Entropy of a five-state model with exclusions on the square lattice

Each site of the infinite square lattice is in one of the states a, b, c, d, e. Nearest neighbours may not form the pairs ad, ae, bc, be, cd, de or ee, in either order. All allowed configurations have weight 1. Bound κ = lim Z^(1/N), where Z sums these weights on a rectangle of N sites with free boundaries. The entropy per site is ln κ.

Bounds are rounded outwards (lower ones down, upper ones up), and the gaps between them come from the printed numbers.

Let λₙ and μₙ be the growth factors of Z per row on an open strip and on a cylinder, with rows of n sites. Building Z column by column instead uses a matrix S that is symmetric, because the weights are mirror symmetric. Rayleigh's principle for S, with half of a strip as trial vector, gives κ^(n−m) ≥ λₙ/λₘ for odd m < n, and tr Sⁿ gives κⁿ ≤ μₙ for even n (Calkin–Wilf).

Each growth factor is the top eigenvalue of a transfer matrix T. Rows equivalent under spatial symmetry form one class. Entry (i, j) sums the weights of all rows of class j that can follow one of class i. Rows that are forbidden, or that nothing can follow, are left out.

Strip of 1, on a, b, c, d, e: T = [1 1 1 0 0; 1 1 0 1 0; 1 0 1 0 1; 0 1 0 1 0; 0 0 1 0 0] maps (46, 42, 35, 25, 13) to (123, 113, 94, 67, 35), so 123/46 ≤ λ₁ ≤ 35/13. Numerically, λ₁ ≈ 2.6825.
Strip of 2, on aa, ab, ac, bb, bd, cc, ce, dd: T = [1 2 2 1 0 1 0 0; 1 2 1 1 1 0 0 0; 1 1 2 0 0 1 1 0; 1 2 0 1 2 0 0 1; 0 1 0 1 2 0 0 1; 1 0 2 0 0 1 2 0; 0 0 1 0 0 1 1 0; 0 0 0 1 2 0 0 1] maps (34, 29, 25, 31, 20, 22, 10, 15) to (195, 168, 145, 178, 115, 126, 57, 86), so 57/10 ≤ λ₂ ≤ 145/25. Numerically, λ₂ ≈ 5.7628. Closing it changes nothing, so μ₂ = λ₂.
Cylinder of 3, on aaa, aab, aac, abb, acc, bbb, bbd, bdd, ccc, cce, ddd: T = [1 3 3 3 3 1 0 0 1 0 0; 1 3 2 3 1 1 1 0 0 0 0; 1 2 3 1 3 0 0 0 1 1 0; 1 3 1 3 0 1 2 1 0 0 0; 1 1 3 0 3 0 0 0 1 2 0; 1 3 0 3 0 1 3 3 0 0 1; 0 1 0 2 0 1 3 3 0 0 1; 0 0 0 1 0 1 3 3 0 0 1; 1 0 3 0 3 0 0 0 1 3 0; 0 0 1 0 2 0 0 0 1 2 0; 0 0 0 0 0 1 3 3 0 0 1] maps (56, 47, 41, 46, 34, 52, 35, 27, 31, 15, 23) to (643, 538, 467, 525, 389, 596, 400, 307, 357, 170, 261), so 170/15 ≤ μ₃ ≤ 357/31. Numerically, μ₃ ≈ 11.428.

Each eigenvalue lies between a Rayleigh quotient and the largest ratio (Tv)ᵢ/vᵢ of a positive vector (Collatz–Wielandt), and what follows uses those enclosures unrounded, or the exact values. The table takes the best m, and gives the least gap so far in ln κ over the entropy, Δ ≈ 0.786 per site. The time at n = 5 includes finding μ₅.
n | m | κ ≥ | κ ≤ | gap/Δ | time
2 | 1 | 2.1483 | 2.4006 | 14% | <0.01 s
3 | 1 | 2.1649 | – | 13% | <0.01 s
4 | 3 | 2.1881 | 2.2247 | 2.1% | 0.02 s
5 | 3 | 2.1892 | – | 2.0% | 0.07 s
6 | 5 | 2.1912 | 2.2025 | 0.65% | 0.5 s
7 | 5 | 2.1914 | – | 0.64% | 0.5 s
8 | 7 | 2.1918 | 2.1964 | 0.27% | 14 s

The trial vector may also weight the states a, b, c, d, e along each side of the strip: (6, 6, 5, 4, 3) lifts √(λ₃/λ₁) from 2.1649 to 2.1885, and (7, 7, 6, 5, 4) lifts √(λ₅/λ₃) from 2.1892 to 2.1918.

Altogether 0.7847 ≤ ln κ ≤ 0.7869. With activities exp(∓0.2) for state a, μ₈ gives κ ≤ 2.0957 and κ ≤ 2.4425. By convexity, with κ ≥ 2.1918, its share ρ of the sites obeys 0.22 ≤ ρ ≤ 0.55.